The anatomy of a DQG certificate for methylphosphine (CH₃PH₂), (10e, 10o)

The model geometry is Cs, with these bond lengths in Å: C–P 1.86; C–H1, C–H3 1.10; C–H2 1.09; P–H4, P–H5 1.42. Angles: H2–C–P 114°, H1–C–P 109°, H4–P–C 97°. Dihedrals: H2–C–P–H4 −47°, H1–C–P–H4 75°, H3–C–P–H4 −169°. H is the Coulomb Hamiltonian of 10 electrons in the 10 natural orbitals of a ¹A′ CASSCF/cc-pVDZ solution, with 8 inner orbitals (7 a′, 1 a″) kept full. This finite model is defined by its integrals in double precision, and its lower bounds say nothing about the continuum.

Orbitals (Cs labels; main atomic weights):
1 (a′): σ(C–H); C 2s 34%, H1/H3 1s 29%, C 2p 17%
2 (a′): σ(C–H, P–H); P 3p 35%, H4/H5 1s 32%, C 2p 18%
3 (a″): σ(C–H1, C–H3); C 2p 45%, H1/H3 1s 32%
4 (a′): σ(C–H2); C 2p 41%, H2 1s 20%, H1/H3 1s 15%
5 (a″): σ(P–H); H4/H5 1s 45%, P 3p 32%
6 (a″): σ*(P–H); P 3p 43%, H4/H5 1s 41%
7 (a′): σ*(P–H); H4/H5 1s 44%, P 3p 26%
8 (a″): σ*(C–H1, C–H3); H1/H3 1s 44%, C 2p 36%
9 (a′): σ*(C–H); H1/H3 1s 42%, C 2s 29%
10 (a′): σ*(C–H2); H2 1s 45%, C 2p 33%

The determinant Φ with occupations |2222200000⟩ lies at −381.5078 hartree. E is H's lowest singlet eigenvalue, in millihartree (mEh) from there, and −E will be called the correlation energy. Which spin and symmetry blocks of the D, Q and G conditions carry the lower bound, and which squares hold its slack?

Energy bounds are rounded outwards (lower ones down, upper ones up). The gaps and percentages that follow come from the printed numbers, except the channels' shares in Φ and Ψ, which are rounded to add up to 100%.

⟨H⟩ is linear in the one- and two-electron density matrices (the moments), so its minimum under conditions that every state obeys is a lower bound, here certified in interval arithmetic. The minimizing moments are called the optimum. With annihilators a, occupations n = a†a and their total N, ⟨B†B⟩ ≥ 0 for any linear combination B of monomials aa (D), a†a† (Q) or a†a (G). The moments are spin-invariant, and obey the sum rules ⟨X(N − 10)⟩ = ⟨XS_z⟩ = 0 for X = 1 or a†a. So the 10 electrons form 15 singlet and 30 triplet pairs, as do the 10 holes. The singlet operators are P(p,q) = (a_p↑a_q↓ + a_q↑a_p↓)/√2, P(p,p) = a_p↑a_p↓ and C(p,q) = (a†_p↑a_q↑ + a†_p↓a_q↓)/√2, and the triplets are represented by R(p,q) = a_p↑a_q↑ and M(p,q) = a†_p↑a_q↓. Each condition thus splits into a singlet and a triplet channel, which are matrices with a row for each operator.

Full CI (9,772 ¹A′ functions) gives a state Ψ with the leading weights |2222200000⟩ 0.950, |2122111000⟩ 0.0042, |1212200110⟩ 0.0031, |2222020000⟩ 0.0027, |2220200002⟩ 0.0022, |2221111000⟩ 0.0022 and occupations 1.984, 1.982, 1.980, 1.978, 1.975, 0.022, 0.022, 0.020, 0.019, 0.019. Ψ proves E ≤ −86.66 and is numerically exact, so a lower bound's gap to that is its own slack. DQG gives E ≥ −92.73 in 3.2 s, a gap of 6.07 mEh, or 7.0% of the correlation energy.

The multipliers found write H − L = Σ w B†B, with L the bound and w ≥ 0 in mEh, up to the sum rules and the spin average. So in Φ the squares add up to −L = 92.73 mEh. These are the largest, with the leading terms of each normalized B (all such details are uncertified).
block | terms of B that annihilate Φ | its other terms | w | ⟨B†B⟩ in Φ | product
G singlet A′ | 0.44 C(1,9) − 0.40 C(3,8) − 0.34 C(4,10) + … | 0.13 C(5,5) − 0.13 C(1,1) + 0.12 C(2,2) − 0.07 C(8,3) − 0.07 C(3,3) + … | 967 | 0.019 | 18.4
G singlet A′ | 0.32 C(1,9) − 0.27 C(7,7) − 0.25 C(3,8) + … | 0.21 C(1,1) − 0.21 C(5,5) − 0.17 C(2,2) + 0.09 C(3,3) + 0.07 C(4,4) + … | 1711 | 0.0089 | 15.2
G triplet A′ | 0.54 M(1,9) − 0.46 M(3,8) − 0.42 M(4,10) + … | −0.06 M(9,1) + 0.06 M(8,3) + 0.05 M(10,4) − 0.03 M(8,5) − 0.03 M(10,2) + … | 625 | 0.015 | 9.38
G singlet A′ | 0.58 C(2,7) − 0.55 C(5,6) − 0.34 C(3,6) + … | −0.07 C(6,5) + 0.07 C(7,2) − 0.05 C(2,2) − 0.04 C(6,3) + 0.04 C(1,1) + … | 580 | 0.014 | 8.12
That is 55% of the sum.

In Ψ they add up to the gap, and the bound would be exact if every B annihilated Ψ. These are the largest there.
block | terms of B that annihilate Φ | its other terms | w | ⟨B†B⟩ in Ψ | product
G singlet A″ | 0.48 C(10,8) − 0.44 C(8,10) + 0.38 C(4,3) + … | none above 0.01 | 168 | 0.0023 | 0.386
G singlet A″ | 0.35 C(8,9) − 0.34 C(3,4) − 0.30 C(6,9) + … | none above 0.01 | 83.7 | 0.0040 | 0.335
G singlet A″ | 0.55 C(3,10) + 0.44 C(4,8) − 0.39 C(1,8) + … | −0.03 C(8,1) − 0.02 C(6,4) + 0.01 C(7,5) + … | 195 | 0.0014 | 0.273
G singlet A″ | 0.45 C(1,8) − 0.42 C(3,9) − 0.41 C(1,3) + … | −0.02 C(9,3) + 0.02 C(8,1) + 0.02 C(9,5) − 0.01 C(6,1) − 0.01 C(7,3) + … | 669 | 0.00040 | 0.268
That is 21% of the sum.

Each channel's share of those two sums, over all its squares before rounding, and the bound without it:
channel | rows | in Φ | in Ψ | E ≥ without it | factor on the gap
D singlet | 55 | 10% | 7% | −94.72 | ×1.33
D triplet | 45 | < 1% | 9% | −92.87 | ×1.02
Q singlet | 55 | 6% | 6% | −94.85 | ×1.35
Q triplet | 45 | < 1% | 2% | −92.76 | ×1.00
G singlet | 100 | 56% | 57% | −490 | ×66.4
G triplet | 100 | 28% | 19% | −106.55 | ×3.28

Without the G singlet, the optimum violates G, for example on orbitals 3 [σ(C–H1, C–H3)], 5 [σ(P–H)], 6 [σ*(P–H)] and 8 [σ*(C–H1, C–H3)]. Take B₁ = a†₅↓a₃↓, B₂ = a†₆↑a₈↑ and B₃ = a†₃↑a₅↑.
rounded mean of | Ψ | optimum
B₁†B₁ = n₃↓(1−n₅↓) = n₃↓ − n₃↓n₅↓ | 0.012 | 0.183
B₂†B₂ = (1−n₆↑)n₈↑ = n₈↑ − n₆↑n₈↑ | 0.010 | 0.090
B₃†B₃ = (1−n₃↑)n₅↑ = n₅↑ − n₃↑n₅↑ | 0.010 | 0.075
B₁†B₂ = a†₃↓a₅↓a†₆↑a₈↑ = a†₃↓a†₆↑a₈↑a₅↓ | −0.002 | −0.131
B₁†B₃ = a†₃↓a₅↓a†₃↑a₅↑ = a†₃↑a†₃↓a₅↓a₅↑ | 0.002 | −0.117
B₂†B₃ = a†₈↑a₆↑a†₃↑a₅↑ = a†₃↑a†₈↑a₆↑a₅↑ | −0.002 | −0.054
For B = B₁ + B₂ + B₃, the last column gives ⟨B†B⟩ = 0.183 + 0.090 + 0.075 − 2×0.131 − 2×0.117 − 2×0.054 = −0.256, against 0.028 in Ψ.

Without the G triplet, the optimum violates G, for example on orbitals 6, 7 [σ*(P–H)]. Take B₁ = a†₇↑a₇↓ and B₂ = a†₆↑a₆↓.
rounded mean of | Ψ | optimum
B₁†B₁ = (1−n₇↑)n₇↓ = n₇↓ − n₇↑n₇↓ | 0.006 | −0.001
B₂†B₂ = (1−n₆↑)n₆↓ = n₆↓ − n₆↑n₆↓ | 0.006 | −0.001
B₁†B₂ = a†₇↓a₇↑a†₆↑a₆↓ = a†₆↑a†₇↓a₇↑a₆↓ | −0.004 | −0.004
The last column's −0.001 for B₁ is already impossible, and the cross term makes it worse. For B = B₁ + B₂, ⟨B†B⟩ = −0.001 − 0.001 − 2×0.004 = −0.010, against 0.004 in Ψ.

Without the Q singlet, the optimum violates Q, for example on orbitals 1 [σ(C–H)] and 9 [σ*(C–H)]. Take B₁ = a†₉↑a†₉↓ and B₂ = a†₁↑a†₁↓.
rounded mean of | Ψ | optimum
B₁†B₁ = (1−n₉↑)(1−n₉↓) = 1 − n₉↑ − n₉↓ + n₉↑n₉↓ | 0.9845 | 0.9866
B₂†B₂ = (1−n₁↑)(1−n₁↓) = 1 − n₁↑ − n₁↓ + n₁↑n₁↓ | 0.0027 | 0.0015
B₁†B₂ = a₉↓a₉↑a†₁↑a†₁↓ = a†₁↑a†₁↓a₉↓a₉↑ | −0.0410 | −0.0566
In the last column the cross term's size exceeds the Cauchy–Schwarz limit √(0.9866×0.0015) = 0.0385. For B = B₁ + 12B₂, ⟨B†B⟩ = 0.9866 + 144×0.0015 − 24×0.0566 = −0.1558, against 0.3893 in Ψ.

Without the D singlet, the optimum violates D, for example on orbitals 1 [σ(C–H)], 9 [σ*(C–H)] and 10 [σ*(C–H2)]. Take B₁ = a₁↓a₁↑, B₂ = a₁₀↓a₁₀↑ and B₃ = a₉↓a₉↑.
rounded mean of | Ψ | optimum
B₁†B₁ = n₁↑n₁↓ | 0.9863 | 0.9870
B₂†B₂ = n₁₀↑n₁₀↓ | 0.0061 | 0.0055
B₃†B₃ = n₉↑n₉↓ | 0.0040 | 0.0038
B₁†B₂ = a†₁↑a†₁↓a₁₀↓a₁₀↑ | −0.0195 | −0.0426
B₁†B₃ = a†₁↑a†₁↓a₉↓a₉↑ | −0.0410 | −0.0585
B₂†B₃ = a†₁₀↑a†₁₀↓a₉↓a₉↑ | 0.0016 | −0.0029
For B = B₁ + 6B₂ + 8B₃, the last column gives ⟨B†B⟩ = 0.9870 + 36×0.0055 + 64×0.0038 − 12×0.0426 − 16×0.0585 − 96×0.0029 = −0.2974, against 0.7255 in Ψ.

Dropping a single symmetry block of G gives these lower bounds, and factors on the gap.
symmetry | rows | singlet | triplet
A′ | 52 | −476 (×64.1) | −106.03 (×3.19)
A″ | 48 | −107.1 (×3.37) | −94.02 (×1.21)